⁷⁸Y in the p3/2–f5/2–p1/2–g9/2 shell model with pairing and quadrupole forces

⁷⁸Y is modelled as eleven protons and eleven neutrons outside an inert ⁵⁶Ni core, in the finite basis of the orbits 1p3/2, 0f5/2, 1p1/2 and 0g9/2 at ε = 0, 0.8, 1.1 and 3.5 MeV. They interact only through isovector pairing of time-reversed states, with G = 0.3 MeV (so that a J = 0 pair in one orbit gains (j + ½)G), and the force −0.1 MeV·(r₁r₂/b²)² P₂(cos θ₁₂) between distinct nucleons, for oscillator orbitals of length b. Bound the ground-state energy E, the lowest of 2.6×10¹⁰ levels.

After allowing for any numerical error, bounds are rounded outwards (lower ones down, upper ones up). Gaps come from the printed numbers, and each set of other percentages is rounded to sum to 100%, counting any unlisted rest.

Some diagonal elements of the interaction V, in MeV:
p1/2–p1/2, J = 0, 1: −0.30, 0
p1/2–g9/2, J = 4, 5: 0, 0 (T = 0) and 0, 0 (T = 1)
g9/2–g9/2, J = 0…9: −2.23, −0.64, −0.48, −0.26, −0.01, 0.21, 0.36, 0.36, 0.13, −0.40
Between J = 0 pairs in p3/2, f5/2, p1/2, g9/2, V ≈ [−1.00, −0.83, −1.00, −0.95; −0.83, −1.36, −1.00, −1.16; −1.00, −1.00, −0.30, −0.67; −0.95, −1.16, −0.67, −2.23].

Average over all determinants of protons (p3/2)⁴ (f5/2)⁶ (p1/2)¹, neutrons (p3/2)⁴ (f5/2)⁶ (p1/2)¹. Pair counts times means of the unrounded V, isospin 0 then 1, are 10·(−0.0810) + 18·0.0350 for p3/2–p3/2, 24·(−0.0200) + 72·0.0200 for p3/2–f5/2, 4·(−0.2025) + 12·0.2025 for p3/2–p1/2, 21·(−0.0661) + 45·0.0326 for f5/2–f5/2, 6·(−0.1400) + 18·0.1400 for f5/2–p1/2 and 0.75·0 + 0.25·(−0.3000) for p1/2–p1/2. With Σε = 11.8, this centroid gives E ≤ 15.89.

H is the sum over 231 pairs of V + (ε₁ + ε₂)/21, whose lowest eigenvalues, with their (J, T), are at least −4.028 (0⁺, 1), −0.983 (1⁺, 0), −0.797 (1⁺, 0), −0.707 (2⁺, 0), −0.676 (2⁺, 1), −0.659 (0⁺, 1) and −0.598 (3⁺, 0). So E ≥ 231·(−4.028) ≥ −930.47. By Yang's bound one pair state holds at most 22·24/(2·44) = 6 pairs, so filling the multiplets gives E ≥ 18·(−4.028) + 18·(−0.983) + 18·(−0.797) + 30·(−0.707) + 90·(−0.676) + 18·(−0.659) + 39·(−0.598) ≥ −221.78.

Minimizing ⟨H⟩ over two-body density matrices that obey necessary conditions gives a lower bound. Coupled to good angular momentum, the matrix has 133 entries. D, Q and G require ⟨O†O⟩ ≥ 0 for O = aa, a†a† and a†a, and T1 and T2 require ⟨O†O + OO†⟩ ≥ 0 for a†a†a† and a†a†a, in blocks labelled by the rank, parity and isospin of O. Where a row's optimum clearly violates a block not yet imposed, one is named.
conditions | blocks, largest size | E ≥ | gap | violated eigenvalue | time
D | 26, 6 | −930.43 | 11940% | G(1⁺, 0): −15 | 50 ms
DQ | 52, 6 | −922.86 | 11843% | G(1⁺, 0): −10 | 0.1 s
DG | 58, 9 | −33.31 | 526% | Q(2⁺, 0): −0.090 | 0.2 s
DQG | 84, 9 | −32.11 | 511% | T2(5/2⁺, 1/2): −0.39 | 0.3 s
+T1 | 130, 34 | −16.09 | 307% | T2(5/2⁺, 1/2): −0.18 | 1 s
+T2 | 181, 102 | −5.68 | 174% | – | 11 s
From above, Hartree–Fock (1 s) gives 8.03. So −5.68 ≤ E ≤ 8.03 MeV, with the lower bound from the +T2 row, whose own certificate isn't printed. Gaps to that upper bound are shares of 7.86 MeV, the trial state's gain below the centroid, and include that state's own error.

In the trial state, the DQG certificate's squares make up its gap of 40.14 MeV (G 74%, Q 14%, D 12%). Of its 32 G blocks, these matter most. Listed, from unrounded values, are the lowest eigenvalue at the DQ optimum, the MeV lost if the block is dropped, its squares' value in the trial state, and the main transitions in its leading square (where that is well determined).
block | eigenvalue | loss | value | transitions
(1⁺, 0) | −10.00 | 10 | 3.16 | 44% g9/2→g9/2, 29% f5/2→f5/2, 16% p3/2→p3/2
(0⁺, 1) | 4.00 | 10 | 0.48 | 47% g9/2→g9/2, 21% f5/2→f5/2, 17% p1/2→p1/2
(1⁺, 1) | −3.00 | 4.2 | 1.47 | 27% f5/2→f5/2, 26% f5/2→p3/2, 22% p3/2→f5/2
(3⁺, 0) | −10.00 | 3.5 | 2.32 | 85% g9/2→g9/2
(0⁺, 0) | 11.00 | 3.3 | 3.01 | –
(3⁻, 0) | −10.00 | 2.2 | 1.61 | 43% g9/2→p3/2, 25% p3/2→g9/2, 20% g9/2→f5/2
(2⁺, 0) | −10.00 | 2.0 | 2.21 | 40% f5/2→p1/2, 28% g9/2→g9/2, 15% p3/2→p1/2
(4⁻, 0) | −10.00 | 1.9 | 1.25 | 52% g9/2→p1/2, 20% g9/2→p3/2, 16% p1/2→g9/2

The orbits' occupations (uncertified), and the number of pairs in the fullest J = 0 isotriplet, with I the total spin:
optimum | p3/2 | f5/2 | p1/2 | g9/2 | pairs | ⟨I²⟩
DQ | 4.00 | 6.00 | 2.00 | 10.00 | 231.00 | −6330.0
DQG | 4.18 | 6.23 | 2.16 | 9.43 | 6.69 | 0.0
+T1 | 5.57 | 7.58 | 1.62 | 7.24 | 6.28 | 0.1
+T2 | 5.95 | 8.11 | 1.36 | 6.57 | 4.30 | 10.2
Hartree–Fock | 5.79 | 7.89 | 2.32 | 6.00 | 2.03 | 71.8

With ⟨H⟩ ≤ 8.03 added, the last rung proves that the lowest state has, on average, 1.17 to 8.00 nucleons in p3/2, 2.39 to 11.98 in f5/2, 0.00 to 4.00 in p1/2 and 0.93 to 12.25 in g9/2.